Young-diagram inequalities for an SU(4) strip with two sites, two triangles and four squares per cell

For each n ∈ ℤ, the sites aₙ and bₙ have four states (colours), P swaps two sites, and

H = Σₙ [P(aₙ, bₙ) + P(aₙ, aₙ₊₁) + P(bₙ, bₙ₊₁) + P(aₙ, bₙ₊₁) + P(bₙ, aₙ₊₂)].

Bound the ground-state energy per cell, e, in exact rationals.

Bounds are rounded outwards (lower ones down, upper ones up), but values after ≈ are rounded to the nearest. The gap and percentages come from the printed bounds.

Averaged over n, let x = ⟨P(aₙ, bₙ)⟩, y = ⟨P(aₙ, aₙ₊₁) + P(bₙ, bₙ₊₁)⟩/2, z = ⟨P(aₙ, bₙ₊₁)⟩ and u = ⟨P(bₙ, aₙ₊₂)⟩, so that e = x + 2y + z + u. A block here is two groups of sites, with one coupling inside each and one between them. The sum P(A) of all swaps in a group equals Σ(column − row) over the boxes of its Young diagram, which has at most four rows and is written by row lengths. The swaps across are P(A; B) = P(A ∪ B) − P(A) − P(B), and α⊗β → γ gives the diagrams of A, B and A ∪ B. A block's lowest level, averaged over its images under the lattice's symmetries, is a linear inequality on the means, and a linear program combines these.

Single bonds give x ≥ −1, y ≥ −1, z ≥ −1 and u ≥ −1, so e ≥ −1 − 2 − 1 − 1 = −5. Such blocks of three or four gain nothing in x, y, z and u alone.

Blocks of five sites:
- P(a₁, b₂, a₃; b₁, a₂) is least for [21]⊗[11] → [2111], at −5 − 0 + 1 = −4, so 2x + 3y + u ≥ −4 (the last optimum had −6).
- P(b₁, a₂, a₄; b₂, a₃) is least for [21]⊗[11] → [2111], at −5 − 0 + 1 = −4, so x + 3y + 2u ≥ −4 (was −6).
Then e = (1/3)(2x + 3y + u) + (1/3)(x + 3y + 2u) + z ≥ −4/3 − 4/3 − 1 = −11/3 ≈ −3.6667. An optimal point is x = −2/3, y = −2/3, z = −1, u = −2/3.

Blocks of six sites:
- P(b₁, a₂, b₃, a₄; b₂, a₃) is least for [211]⊗[2] → [2211], at −5 + 2 − 1 = −4, tied with [22]⊗[11] → [2211], [22]⊗[2] → [222] and [31]⊗[11] → [3111], so x + 2y + u ≥ −2 (was −8/3).
Then e = (x + 2y + u) + z ≥ −2 − 1 = −3. An optimal point is x = −3/5, y = −1/5, z = −1, u = −1.

All two-group blocks of up to six among seven consecutive sites (ordered a₁, b₁, a₂, …), with 9 unknowns, stay at −3.

From above, take products of antisymmetrized blocks. A swap is −1 inside one, and between blocks its mean is the chance of equal colours. Periods of 1, 2, 3 and 4 cells were searched.
- Single sites, repeated every two cells: give colour 1 to a₁, colour 2 to b₁, colour 3 to a₂ and colour 4 to b₂. Then x = 0, y = 0, z = 0 and u = 0, so e ≤ 0.
- Pairs, repeated every two cells: antisymmetrize a₁b₂ in colours {1, 2} and a₂b₃ in colours {3, 4}. Then x = 0, y = 0, z = −1 and u = 0, so e ≤ −1.
- Up to four sites, repeated every two cells: antisymmetrize a₁b₁a₂b₂ in a singlet. Then x = −1, y = (−2×1 + 2×1/4)/4 = −3/8, z = (−1 + 1/4)/2 = −3/8 and u = 1/4, so e ≤ −15/8 = −1.875.

Numerically, weighted clusters of 8 sites certify e ≥ −3.00001 (0.9 s), and a matrix-product state of bond dimension 32 certifies e ≤ −2.283 (15 s). The gap between the rational bounds −3 and −15/8 is 1.13, about 32% of the best upper bound's depth below the infinite-temperature energy of 1.25.

The matrix-product state has x = −0.764, y = −0.427, z = −0.604 and u = −0.060 (uncertified).

With coupling J on the u bonds, e = x + 2y + z + Ju. Other blocks then matter too:
- P(a₁, b₁, a₂, b₃; b₂) is least for [211]⊗[1] → [2111], at −5 + 2 = −3, so x + 2y + z ≥ −3.

J | optimal x, y, z, u | e ≥
0 to 1 | −4/5, −3/5, −1, 0 | −3
1 to 4 | −3/5, −1/5, −1, −1 | −2 − J